The ground-state spin of V₁₂ as a ring of 11 with one edge capped

Sites 1, 2, 4, 7, 10 are V⁴⁺ (s = 1/2); sites 3, 5, 6, 8, 9, 11, 12 are V³⁺ (s = 1). H = Σ J Sᵢ·Sⱼ over 13 bonds (model values, cm⁻¹):
J = 60 on 1–11, 1–12, 2–3, 2–12, 3–4, 4–5, 6–7, 7–8, 9–10, 10–11
J = 20 on 1–2
J = 10 on 5–6, 8–9
Without diagonalizing, which total spin from 1/2 to 19/2 has the least energy E(S)? M is the total Sᶻ.

Bounds are rounded outwards (lower ones down, upper ones up) unless marked “about”. Differences and the percentage come from the printed bounds.

Lieb–Mattis fails on the loop 1–2–12–1, with its 3 antiferromagnetic bonds. A best collinear state turns 3, 5, 7, 9, 11, 12 down and frustrates 1–2, for an energy −325 + 2×5 = −315 and |M| = 3/2. A matrix-product state certifies E(3/2) ≤ −462.89. Any sector with a lower bound above that is out.

Split H − 150M into solvable pieces, whose minima add up to a lower bound. S(A) sums the spins on the sites A, and a ⊗ b → c gives the sizes of two spins and of their sum. M′ is a piece's own M:
  22 S₁·S₁₁ − 33M′ is least at 1/2 ⊗ 1 → 1/2: 22×(−1) − 33×(1/2) = −38.5; likewise S₂·S₃
  34 S₁·S₁₂ − 50M′ is least at 1/2 ⊗ 1 → 1/2: 34×(−1) − 50×(1/2) = −59; likewise S₂·S₁₂
  32 S₄·S₅ − 48M′ is least at 1/2 ⊗ 1 → 1/2: 32×(−1) − 48×(1/2) = −56; likewise S₉·S₁₀
  10 S₅·S₆ − 20M′ is least at 1 ⊗ 1 → 1: 10×(−1) − 20×1 = −30; likewise S₈·S₉
  14 S₆·S₇ − 21M′ is least at 1 ⊗ 1/2 → 1/2: 14×(−1) − 21×(1/2) = −24.5; likewise S₇·S₈
  6 S₁·S(11,12) − 15M′ is least at 1/2 ⊗ 2 → 3/2: 6×(−1.5) − 15×(3/2) = −31.5; likewise S₂·S(3,12)
  32 S₃·S(2,4) − 32M′ is least at 1 ⊗ 1 → 0: 32×(−2) − 32×0 = −64; likewise S₁₁·S(1,10)
  28 S₄·S(3,5) − 70M′ is least at 1/2 ⊗ 2 → 3/2: 28×(−1.5) − 70×(3/2) = −147; likewise S₁₀·S(9,11)
  46 S₇·S(6,8) − 108M′ is least at 1/2 ⊗ 2 → 3/2: 46×(−1.5) − 108×(3/2) = −231
  10 S(1,2,12)² − 20M′ is least at spin 0: 10×0 − 20×0 = 0
Bonds in several pieces get their full J: 32 + 22 + 6 = 60 on 1–11; 34 + 20 + 6 = 60 on 1–12; 32 + 28 = 60 on 3–4, 4–5; 46 + 14 = 60 on 6–7 (and bonds equivalent by symmetry). The pieces' fields total 50 + 33 + 32 + 20 + 15 = 150 on 1, 2; 70 + 33 + 32 + 15 = 150 on 3, 11; 70 + 48 + 32 = 150 on 4, 10; 70 + 48 + 20 = 138 on 5, 9; 108 + 21 + 20 = 149 on 6, 8; 108 + 2×21 = 150 on 7; 2×50 + 20 + 2×15 = 150 on 12. The field missing on single spins costs at most 2×12×1 + 2×1×1 = 26. Subtract the squares' s(s+1) terms, 35. The sum is −2×38.5 − 2×59 − 2×56 − 2×30 − 2×24.5 − 2×31.5 − 2×64 − 2×147 − 231 − 26 − 35 = −1193, so at M = S, E(S) ≥ −1193 + 150S. That reaches −462.89 at S ≈ 4.87, and excludes S ≥ 11/2.

A moment bound minimizes ⟨H⟩ requiring only ⟨O†O⟩ ≥ 0 for spin polynomials O of a given degree (at degree 3, scalars and vectors on connected sites), and that S² acts as S(S+1) in the moments used. Optimality adds two facts about a sector's lowest state: ⟨[H, Sᵢ·Sⱼ×Sₖ]⟩ = 0, and ⟨[O, [H, O]]⟩ ≥ 0 for O = Σ c Sᵢ·Sⱼ. Certified bounds on E(S) (costs are for S = 3/2), with a dash where one wasn't run:
S | multiplets | degree 1 (36 moments, <0.1 s) ≥ | degree 2 (1003, 1 s) ≥ | + optimality (1003, 2 s) ≥ | + degree 3 (1690, 3 s) ≥ | trial ≤
1/2 | 1608 | −740.91 | −455.35 | −452.84 | −450.74 | −448.49
3/2 | 2573 | −757.42 | −466.47 | −464.72 | −463.37 | −462.89
5/2 | 2647 | −745.35 | −458.95 | −457.17 | −455.38 | −454.21
7/2 | 2057 | −727.14 | −445.72 | – | – | –
9/2 | 1256 | −700.96 | −425.37 | – | – | –
The spins not listed are already excluded.

Degree 1 removes none; degree 2 removes S = 1/2, 5/2, 7/2 and 9/2. E(3/2) is enclosed to 0.48 cm⁻¹ (0.10% of 462.89). So the ground state has S = 3/2, as the collinear state suggests. The lowest level of another spin lies between −455.38 + 462.89 = 7.51 and −454.21 + 463.37 = 9.16 cm⁻¹ higher. In H − hM, no higher spin crosses before h = 7.51 cm⁻¹, about 8.0 T at g = 2 (0.9337 cm⁻¹ per tesla).

Uncertified mean ⟨Sᶻᵢ⟩ at M = S = 3/2 in the last relaxation (trial state in brackets): −0.25 (−0.25) on {1,2}, 0.67 (0.67) on {3,11}, −0.23 (−0.23) on {4,10}, 0.62 (0.63) on {5,9}, −0.51 (−0.51) on {6,8}, 0.18 (0.18) on {7}, 0.71 (0.71) on {12}. Over all sites they add up to M, apart from rounding.